Weighted Anderson clusters for the spin-½ Heisenberg ladder with alternating rungs

Each cell n ∈ ℤ has spins aₙ, bₙ, cₙ and dₙ of length ½ (ħ = 1), and

H = Σₙ [aₙ·cₙ + bₙ·dₙ + cₙ·aₙ₊₁ + dₙ·bₙ₊₁ − 0.75 aₙ·bₙ + 1.5 cₙ·dₙ].

Bound the ground-state energy per cell, e, by sharing each coupling among its copies in a finite cluster, equally and then optimally.

Gaps come from the printed, rounded bounds.

If the translates of K add up to H, then e is at least K's lowest level. All bounds are verified and rounded outwards. On the consecutive sites a₁, b₁, c₁, d₁, a₂, b₂ (written a₁…b₂), equal shares give

K = a₁·c₁ + b₁·d₁ + c₁·a₂ + d₁·b₂ − (3/8) (a₁·b₁ + a₂·b₂) + (3/2) c₁·d₁.

The sectors of K begin at −2.079 for total spin 0 (5 multiplets), −2.157 for 1 (9), −1.507 for 2 (5) and 1.1875 for 3 (1). So e ≥ −2.157.

On a₁…c₂, equal shares give

K = (1/2) (a₁·c₁ + a₂·c₂) + b₁·d₁ + c₁·a₂ + d₁·b₂ − (3/8) (a₁·b₁ + a₂·b₂) + (3/2) c₁·d₁.

The sectors of K begin at −2.166 for total spin ½ (14 multiplets), −2.088 for 3/2 (14), −1.378 for 5/2 (6) and 1.1875 for 7/2 (1). So e ≥ −2.166.

The lowest multiplet has ⟨a₁·c₁⟩ = −0.46 and ⟨a₂·c₂⟩ = −0.55; ⟨a₁·b₁⟩ = −0.068 and ⟨a₂·b₂⟩ = −0.056. To first order, moving part of a positive coupling to a copy with a higher mean, or of a negative coupling to a copy with a lower mean, raises the level. Optimizing and rounding gives

K = 0.9 a₁·c₁ + 0.1 a₂·c₂ + b₁·d₁ + c₁·a₂ + d₁·b₂ − 0.375 a₁·b₁ − 0.375 a₂·b₂ + 1.5 c₁·d₁.

The sectors of K begin at −2.1493 for total spin ½, −2.101 for 3/2, −1.476 for 5/2 and 1.1875 for 7/2. So e ≥ −2.150. This cluster's −2.149 in the table below uses the shares before rounding.

Matrix-product states of bond dimension χ give e ≤ −1.728 (χ = 2), −1.968 (χ = 4), −1.992 (χ = 8), −2.001 (χ = 16) and −2.003 (χ = 32 to 48). For 12 of the 32 clusters tried, picked by their results, the table has the lower bound with equal shares, that level's total spin, and the bound with optimized shares. A gap is the distance to −2.003 as a fraction of |e| ≈ 2.003.

cluster | spins | states | equal shares | total spin | gap | optimized | gap | time
a₁…b₂ | 6 | 64 | −2.157 | 1 | 7.7% | −2.157 | 7.7% | 0.02 s
a₁…c₂ | 7 | 128 | −2.166 | ½ | 8.1% | −2.149 | 7.3% | 0.05 s
a₁…d₂ | 8 | 256 | −2.356 | 1 | 18% | −2.120 | 5.8% | 0.07 s
a₁…a₃ | 9 | 512 | −2.175 | ½ | 8.6% | −2.099 | 4.8% | 0.1 s
a₁…b₃ | 10 | 1024 | −2.072 | 1 | 3.4% | −2.059 | 2.8% | 0.2 s
b₁…c₃ | 10 | 1024 | −2.225 | 1 | 11% | −2.085 | 4.1% | 0.2 s
c₁…d₃ | 10 | 1024 | −2.267 | 0 | 13% | −2.104 | 5.0% | 0.1 s
d₁…a₄ | 10 | 1024 | −2.225 | 1 | 11% | −2.085 | 4.1% | 0.2 s
a₁…c₃ | 11 | 2048 | −2.115 | ½ | 5.6% | −2.055 | 2.6% | 0.4 s
a₁…d₃ | 12 | 4096 | −2.205 | 1 | 10% | −2.052 | 2.4% | 0.8 s
a₁…a₄ | 13 | 8192 | −2.108 | ½ | 5.2% | −2.047 | 2.2% | 1 s
a₁…b₄ | 14 | 16384 | −2.056 | 0 | 2.6% | −2.038 | 1.7% | 5 s

So −2.038 ≤ e ≤ −2.003. The lower bound comes from the row a₁…b₄, whose shares are listed below. Optimized, a₁…c₃ already beats the −2.056 of 14 spins with equal shares. The cluster c₁…d₃, which cuts a₁·c₁, b₁·d₁ on the left and c₃·a₄, d₃·b₄ on the right, leaves an optimized gap of 0.101, which is 1.8 times the 0.056 of a₁…b₃, which cuts c₀·a₁, d₀·b₁ on the left and a₃·c₃, b₃·d₃ on the right. On a₁…c₃ optimizing gains 0.060. With the rest kept equal, reweighting aₙ·cₙ, bₙ·dₙ, cₙ·aₙ₊₁ and dₙ·bₙ₊₁ alone recovers 91% of the unrounded gain; aₙ·bₙ alone, 7%; cₙ·dₙ alone, 3% (separate gains need not add up).

On a₁…b₄, the rounded shares below, listed from left to right, prove e ≥ −2.038. At the optimum, some state of the lowest level gives all copies of a term one mean. The means are uncertified.

term | copies' means at equal shares | new shares | common mean at the optimum | trial state
aₙ·cₙ | −0.46, −0.38, −0.38 | 0.19, 0.52, 0.29 | −0.400 | −0.386
bₙ·dₙ | −0.46, −0.38, −0.38 | 0.19, 0.52, 0.29 | −0.400 | −0.387
cₙ·aₙ₊₁ | −0.38, −0.38, −0.46 | 0.29, 0.52, 0.19 | −0.400 | −0.387
dₙ·bₙ₊₁ | −0.38, −0.38, −0.46 | 0.29, 0.52, 0.19 | −0.400 | −0.386
aₙ·bₙ | −0.04, −0.09, −0.09, −0.04 | −0.08, −0.3, −0.29, −0.08 | −0.065 | −0.065
cₙ·dₙ | −0.28, −0.36, −0.28 | 0.36, 0.79, 0.35 | −0.325 | −0.338

Periodic rings have the uncertified energies per cell −2.1169 for 2 cells (below [−2.038, −2.003]), −2.0404 for 3 (below) and −2.0241 for 4 (inside).

With coupling J on cₙ·dₙ, the cluster a₁…c₂ has these rounded best shares. The upper bounds use χ ≤ 16.

J | equal-share bound | shares of aₙ·cₙ | aₙ·bₙ | e ≥ | e ≤
0.375 | −2.049 | 0.3, 0.7 | −0.2, −0.55 | −2.045 | −1.799
0.75 | −2.048 | 0.2, 0.8 | −0.3, −0.45 | −2.045 | −1.817
2.25 | −2.482 | 1, 0 | −0.5, −0.25 | −2.397 | −2.310
3 | −2.939 | 1, 0 | −0.5, −0.25 | −2.800 | −2.710